Two qubits with YY coupling, and one mode with transverse coupling

With Pauli matrices X, Y, Z and an untruncated oscillator a, in units of a's quantum,
H = 0.5(Z₁ + Z₂) + 0.5Y₁Y₂ + a†a + 0.5X₁(a + a†).
Bound the ground energy E from below, by sums of squares and by constraints on the ground state's moments.

Bounds are rounded outwards (lower ones down, upper ones up). Gaps and percentages come from the printed numbers, unless stated otherwise.

H is real and commutes with Z₁Z₂(−1)^(a†a). A Ritz state with up to 6 quanta gives E ≤ −1.23760529, which is S ≈ 0.120 below the uncoupled level at −1.118. Dropping the square A†A with A = 0.5X₁ + a leaves −0.25 + 0.5(Z₁ + Z₂) + 0.5Y₁Y₂, so E ≥ −1.3681, a gap of 1.1 S.

Any other squares A†A may be dropped too, if what remains acts on the qubits alone. Letting A combine a, a† and qubit operators of the same symmetry gives −1.2447, closing 95% of that gap. Further terms in A, the best pair first, with the runners-up in brackets:
Z₁Z₂a and Z₁Z₂a†: −1.23805, 99.7% closed (in their place, the pair with Z₁a would reach about −1.23809 and that with Z₂a −1.23919).

Pruned and rounded, such a certificate is H = R + Σ Qᵢⱼvᵢ†vⱼ, with Q positive semidefinite and given by its lower triangle:
v = (X₁, X₂, iY₁Z₂, iZ₁Y₂, a, a†, Z₁Z₂a, Z₁Z₂a†),
Q = [0.312; 0.058, 0.019; 0.274, 0.067, 0.312; 0.067, 0.016, 0.058, 0.019; 0.193, −0.016, 0.057, 0.016, 0.484; 0.057, 0.016, 0.057, 0.016, 0, 0.016; 0.057, 0.016, 0.193, −0.016, −0.015, 0, 0.484; 0.057, 0.016, 0.057, 0.016, 0, 0.015, 0, 0.016].
Expanding reproduces H's terms with oscillators, here up to adjoints:
X₁a: 0.193 + 0.057 + 0.193 + 0.057 = 0.5
a†a: 0.484 + 0.016 + 0.484 + 0.016 = 1
X₂a: −0.016 + 0.016 − 0.016 + 0.016 = 0
iY₁Z₂a: −0.057 + 0.057 − 0.057 + 0.057 = 0
iZ₁Y₂a: −0.016 + 0.016 − 0.016 + 0.016 = 0
Z₁Z₂a†a: −2·0.015 + 2·0.015 = 0
What remains is R = −0.694 + 0.5(Z₁ + Z₂) − 0.232(X₁X₂ − Y₁Y₂) + 0.55Z₁Z₂, whose lowest eigenvalue gives E ≥ −1.247. This short version closes 93% of the first gap.

Allowing every A that is linear in the oscillator is the same as minimizing ⟨H⟩ over moments of degree 2 with all ⟨A†A⟩ ≥ 0, and gives −1.237696. An eigenstate also has ⟨[H, O]⟩ = 0, which that optimum violates. Of the most violated cases, these four gain most, with shares from unrounded bounds:
[H, iX₁Y₂a†a] = 0.5i(Y₂a − Y₂a†) + Z₁a†a + X₁X₂a†a − Y₁Y₂a†a has the mean 0.013. Imposed alone, it closes 89% of what is left.
[H, X₁X₂a²] = −X₂a − 2X₁X₂a² + i(X₁Y₂a² + Y₁X₂a²) has the mean −0.045. Imposed alone, it closes 85% of what is left.
[H, iX₁Y₂a²] = −iY₂a + Z₁a² + X₁X₂a² − Y₁Y₂a² − 2iX₁Y₂a² has the mean 0.044. Imposed alone, it closes 83% of what is left.
[H, Z₂a²] = −X₁Z₂a − 2Z₂a² + iY₁X₂a² has the mean −0.023. Imposed alone, it closes 78% of what is left.
A ground state has ⟨O†[H, O]⟩ ≥ 0 as well, since O cannot lower its energy. One case limits the fourth moment:
O = a²: ⟨X₁a†²a + 2a†²a²⟩ ≤ 0.

In the table O runs over the products whose commutator fits the degree, and ⟨Oᵢ†[H, Oⱼ]⟩ is a positive matrix.
constraints | moments | lower bound | gap/S | time
degree 2: squares | 27 | −1.237696 | 7.6e-4 | 10 ms
and [H, O] | 27 | −1.23760577 | 4.0e-6 | 20 ms
and O†[H, O] | 27 | −1.23760562 | 2.8e-6 | 60 ms
degree 4: squares alone | 65 | −1.237696 | 7.6e-4 | 40 ms
and O†[H, O] for O = a² | 65 | −1.23760550 | 1.8e-6 | 30 ms
and [H, O] | 65 | −1.23760531 | 1.7e-7 | 30 ms
and O†[H, O] | 65 | −1.23760531 | 1.7e-7 | 90 ms
Squares of degree 4 alone gain nothing, as their quartic terms cannot cancel. The solver's residuals are bounded with the ground state's ‖aᵏψ‖ ≤ 0.5ᵏ, which follows from taking those powers for O. Maximizing ⟨H⟩ under the last row's constraints gives E ≤ −1.2376053 with no trial state, which beats the Ritz bound that the gaps are taken from.

With ⟨H⟩ held below the Ritz bound, the sixth row encloses these moments of the equal mixture of ground states:
moment | first row's optimum (uncertified) | proved
⟨Z₁⟩ | −0.797 | [−0.7971, −0.7970]
⟨Z₂⟩ | −0.912 | [−0.9115, −0.9114]
⟨Y₁Y₂⟩ | −0.399 | [−0.4002, −0.4001]
⟨X₁a⟩ | −0.257 | [−0.2558, −0.2557]
⟨a²⟩ | 0.129 | [0.1278, 0.1279]
⟨a†a⟩ | 0.073 | [0.0724, 0.0725]